Quantum bond vibrations in an acyclic C₁₁H₁₃ skeleton

In a Su–Schrieffer–Heeger model without Coulomb terms, 11 π electrons in all, each of spin ½, move on 11 carbon atoms, bonded along 1–2–3–4–5–6–7, 3–10–11, 5–8–9. The one-electron matrix h has −t on each of the 10 bonds, and each t is the coordinate of its own untruncated oscillator, with the potential (t − 1)²/κ and the quantum ω. In units of an unstrained bond's hopping, κ = 0.4 and ω = 0.1. Enclose the ground energy E, counted from the free oscillators' zero-point energy.

Bounds are rounded outwards (lower ones down, upper ones up), and both terms of a bond's energy are rounded so as to lower it. The tables' gaps come from the printed numbers.

At t = 1, det(x + h) = x(x − 1)²(x + 1)²(x² − 3)(x⁴ − 5x² + 2). The occupied Hückel levels are −2.136, −1.732, −1.000, −1.000, −0.662, 0, the last singly, which give −13.060. A Lewis structure that doubles 2–3, 4–5, 6–7, 8–9, 10–11, at t = 1.4, gives E ≤ −5·2.4 = −12.

At any geometry the electrons' energy is at least −tr|X|, with X = h − μ, and tr|X| ≤ tr(A + XA⁻¹X)/2 for every matrix A > 0. That is quadratic in the t's, so H lies above a set of softened harmonic oscillators. For μ = 0 and a diagonal A, each atom adds −A/2. A bond gains −ct², with c the mean of 1/A on its two atoms, and its ground energy is −c/(1 − κc) + (ω/2)(√(1 − κc) − 1).
A = 1.8, as in McClelland's bound, gives E ≥ −11·0.9 − 10(0.7143 + 0.006) = −17.103. Better, take A = 1.4 on the four atoms with one bond, 1.8 on the five atoms with two bonds and 2.2 on the two atoms with three bonds:
four bonds of type 1–2: c = 40/63, 1 − κc = 47/63, energy −0.8511 − 0.0069
six bonds of type 2–3: c = 50/99, 1 − κc = 79/99, energy −0.633 − 0.0054
So E ≥ −(4·1.4 + 5·1.8 + 2·2.2)/2 − 4·0.858 − 6·0.6384 = −16.7624.

From above, relaxing the bonds to t = 1 + κp, with p the bond order, moves the levels to −2.62, −2.14, −1.35, −1.35, −0.91, 0, at an elastic cost of 1.856. From the unrounded levels, that determinant gives E ≤ −14.904, and mixing in states with one phonon and one electron–hole pair gives E ≤ −14.925 (20 ms). The tables give upper minus lower bound relative to the upper bound's gain over Hückel, here 1.865. The choice A = |X|, with μ at the Fermi level, makes the inequality exact at one geometry, but here μ lies on the half-filled level, so |X| is singular. The first two rows are worked above, and the last bound is a separate certificate with a full matrix A.
A | E ≥ | gap
a number | −17.103 | 117%
by number of bonds | −16.7624 | 99%
optimized (7 ms) | −15.125 | 11%

The optimized A leaves frequencies of 0.55, 0.60, 0.60, 0.61, 0.62, 0.85, 0.87, 0.87, 0.88, 0.89 times ω. Against the determinant it loses 0.221, 40% of that in the potential's minimum and 60% in zero-point energy, while the phonon admixture gains 0.021. Uncertified:
bonds | relaxed t | mean t in the lower bound
1–2, 6–7, 8–9, 10–11 | 1.35 | 1.35
2–3, 3–10, 5–6, 5–8 | 1.18 | 1.17
3–4, 4–5 | 1.25 | 1.25

one change | range of relaxed t | E ≥, optimized A | E ≤ | gap
ω = 0.03 | as above | −15.019 | −14.910 | 5.9%
ω = 0.3 | as above | −15.353 | −14.961 | 21%
ω = 0.5 | as above | −15.548 | −14.990 | 29%
ω = 1 | as above | −15.981 | −15.048 | 47%
κ = 0.1 | 1.05 to 1.09 | −13.606 | −13.524 | 18%
κ = 0.2 | 1.09 to 1.17 | −14.116 | −13.990 | 14%
κ = 0.3 | 1.13 to 1.26 | −14.621 | −14.457 | 12%
κ = 1.2 | 1.48 to 2.09 | −19.167 | −18.699 | 8.3%
κ = 1.5 | 1.57 to 2.37 | −20.708 | −20.127 | 8.2%